Temple's inequality by Wick ordering in two dimensions

(a) A particle in two dimensions has H = −∇² + V with V = x⁴ + x²y² + y⁴ (ħ²/2m = 1). E₀ is its lowest energy. Enclose E₀ from the mean and variance of H in a Gaussian.
(b) As in (a), with V = x⁴ + x²y² + y⁴ + x².
(c) As in (a), with V = x⁴ + x²y² + y⁴ + 4x².

Bounds are rounded outwards (lower ones down, upper ones up), and energy variances are rounded up. Gaps and percentages come from the rounded numbers as printed.

(a) The ground state is unchanged by every reversal of coordinates that keeps V; let E₁ be the next such level. With V₀ = 9x²/4 + 9y²/4,
  V − V₀ = (x² + y²/2 − 9/8)² + (3/4)(y² − 3/4)² − 27/16
V₀'s first such excited state is the one that grows as x² times its Gaussian, at 3/2 + 3/2 + 3 + 3 = 9, so E₁ ≥ 9 − 27/16 > 73/10 = ρ. If E₁ ≥ ρ, then (H − E₀)(H − ρ) ≥ 0, so a state of mean energy η < ρ and variance σ² gives Temple's bounds η − σ²/(ρ − η) ≤ E₀ ≤ η.

If a Gaussian φ² gives x the variance α, the Wick powers :x²: = x² − α, :x³: = x³ − 3αx and :x⁴: = x⁴ − 6αx² + 3α² are orthogonal, with ⟨(:xⁿ:)²⟩ = n!αⁿ. Mixed powers are their products. In them, the constant term of Hφ/φ is η and the rest gives σ².

Take φ = e^(−x² − y²), with variances (1/4, 1/4). Then
  Hφ/φ = x⁴ + x²y² + y⁴ − 4x² − 4y² + 4
    = :x⁴: + :x²y²: + :y⁴: − (9/4):x²: − (9/4):y²: + 39/16
  σ² = (3/32) + (1/64) + (3/32) + (9/4)²(1/8) + (9/4)²(1/8) ≤ 1.47
with 43% of that from :x²:. So η = 39/16 and E₀ ≥ 39/16 − 1.47/(73/10 − 39/16) = 66447/31120 > 2.135.

Take φ = e^(−3x²/4 − 3y²/4), with variances (1/3, 1/3). Then
  Hφ/φ = x⁴ + x²y² + y⁴ − 9x²/4 − 9y²/4 + 3
    = :x⁴: + :x²y²: + :y⁴: + (1/12):x²: + (1/12):y²: + 41/18
  σ² = (8/27) + (4/81) + (8/27) + (1/12)²(2/9) + (1/12)²(2/9) ≤ 0.646
with 46% of that from :x⁴:. So η = 41/18 and E₀ ≥ 41/18 − 0.646/(73/10 − 41/18) > 2.149.

So 2.149 ≤ E₀ ≤ 2.278, a gap of 5.8% of the zero-point energy. Numerically (uncertified) E₀ ≈ 2.2409. On the same scale the lower bounds 2.135 and 2.149 miss it by 4.7% and 4.1%, and the upper bounds 2.438 and 2.278 by 8.8% and 1.7%.

(b) With V₀ = 4x² + 4y²,
  V − V₀ = (x² + y²/2 − 3/2)² + (3/4)(y² − 5/3)² − 13/3
V₀'s first such excited state is the one that grows as x² times its Gaussian, at 2 + 2 + 4 + 4 = 12, so E₁ ≥ 12 − 13/3 = 23/3 = ρ.

Take φ = e^(−x² − y²), with variances (1/4, 1/4). Then
  Hφ/φ = x⁴ + x²y² + y⁴ − 3x² − 4y² + 4
    = :x⁴: + :x²y²: + :y⁴: − (5/4):x²: − (9/4):y²: + 43/16
  σ² = (3/32) + (1/64) + (3/32) + (5/4)²(1/8) + (9/4)²(1/8) ≤ 1.04
with 61% of that from :y²:. So η = 43/16 and E₀ ≥ 43/16 − 1.04/(23/3 − 43/16) > 2.478.

Take φ = e^(−5x²/6 − 5y²/6), with variances (3/10, 3/10). Then
  Hφ/φ = x⁴ + x²y² + y⁴ − 16x²/9 − 25y²/9 + 10/3
    = :x⁴: + :x²y²: + :y⁴: + (29/90):x²: − (61/90):y²: + 779/300
  σ² = (243/1250) + (81/2500) + (243/1250) + (29/90)²(9/50) + (61/90)²(9/50) ≤ 0.523
with 37% of that from :x⁴:. So η = 779/300 and E₀ ≥ 779/300 − 0.523/(23/3 − 779/300) > 2.493.

So 2.493 ≤ E₀ ≤ 2.597, a gap of 4.1% of the zero-point energy. Numerically (uncertified) E₀ ≈ 2.5557. On the same scale the lower bounds 2.478 and 2.493 miss it by 3.0% and 2.5%, and the upper bounds 2.688 and 2.597 by 5.2% and 1.6%.

(c) With V₀ = 25x²/4 + 4y²,
  V − V₀ = (x² + y²/2 − 9/8)² + (3/4)(y² − 23/12)² − 193/48
V₀'s first such excited state is the one that grows as y² times its Gaussian, at 5/2 + 2 + 4 + 4 = 25/2, so E₁ ≥ 25/2 − 193/48 > 42/5 = ρ.

Take φ = e^(−x² − y²), with variances (1/4, 1/4). Then
  Hφ/φ = x⁴ + x²y² + y⁴ − 4y² + 4
    = :x⁴: + :x²y²: + :y⁴: + (7/4):x²: − (9/4):y²: + 55/16
  σ² = (3/32) + (1/64) + (3/32) + (7/4)²(1/8) + (9/4)²(1/8) ≤ 1.22
with 52% of that from :y²:. So η = 55/16 and E₀ ≥ 55/16 − 1.22/(42/5 − 55/16) > 3.191.

Take φ = e^(−5x²/4 − 3y²/4), with variances (1/5, 1/3). Then
  Hφ/φ = x⁴ + x²y² + y⁴ − 9x²/4 − 9y²/4 + 4
    = :x⁴: + :x²y²: + :y⁴: − (43/60):x²: − (1/20):y²: + 83/25
  σ² = (24/625) + (4/225) + (8/27) + (43/60)²(2/25) + (1/20)²(2/9) ≤ 0.395
with 75% of that from :y⁴:. So η = 83/25 and E₀ ≥ 83/25 − 0.395/(42/5 − 83/25) = 82353/25400 > 3.242.

So 3.242 ≤ E₀ ≤ 3.320, a gap of 2.4% of the zero-point energy. Numerically (uncertified) E₀ ≈ 3.2944. On the same scale the lower bounds 3.191 and 3.242 miss it by 3.1% and 1.6%, and the upper bounds 3.438 and 3.320 by 4.4% and 0.78%.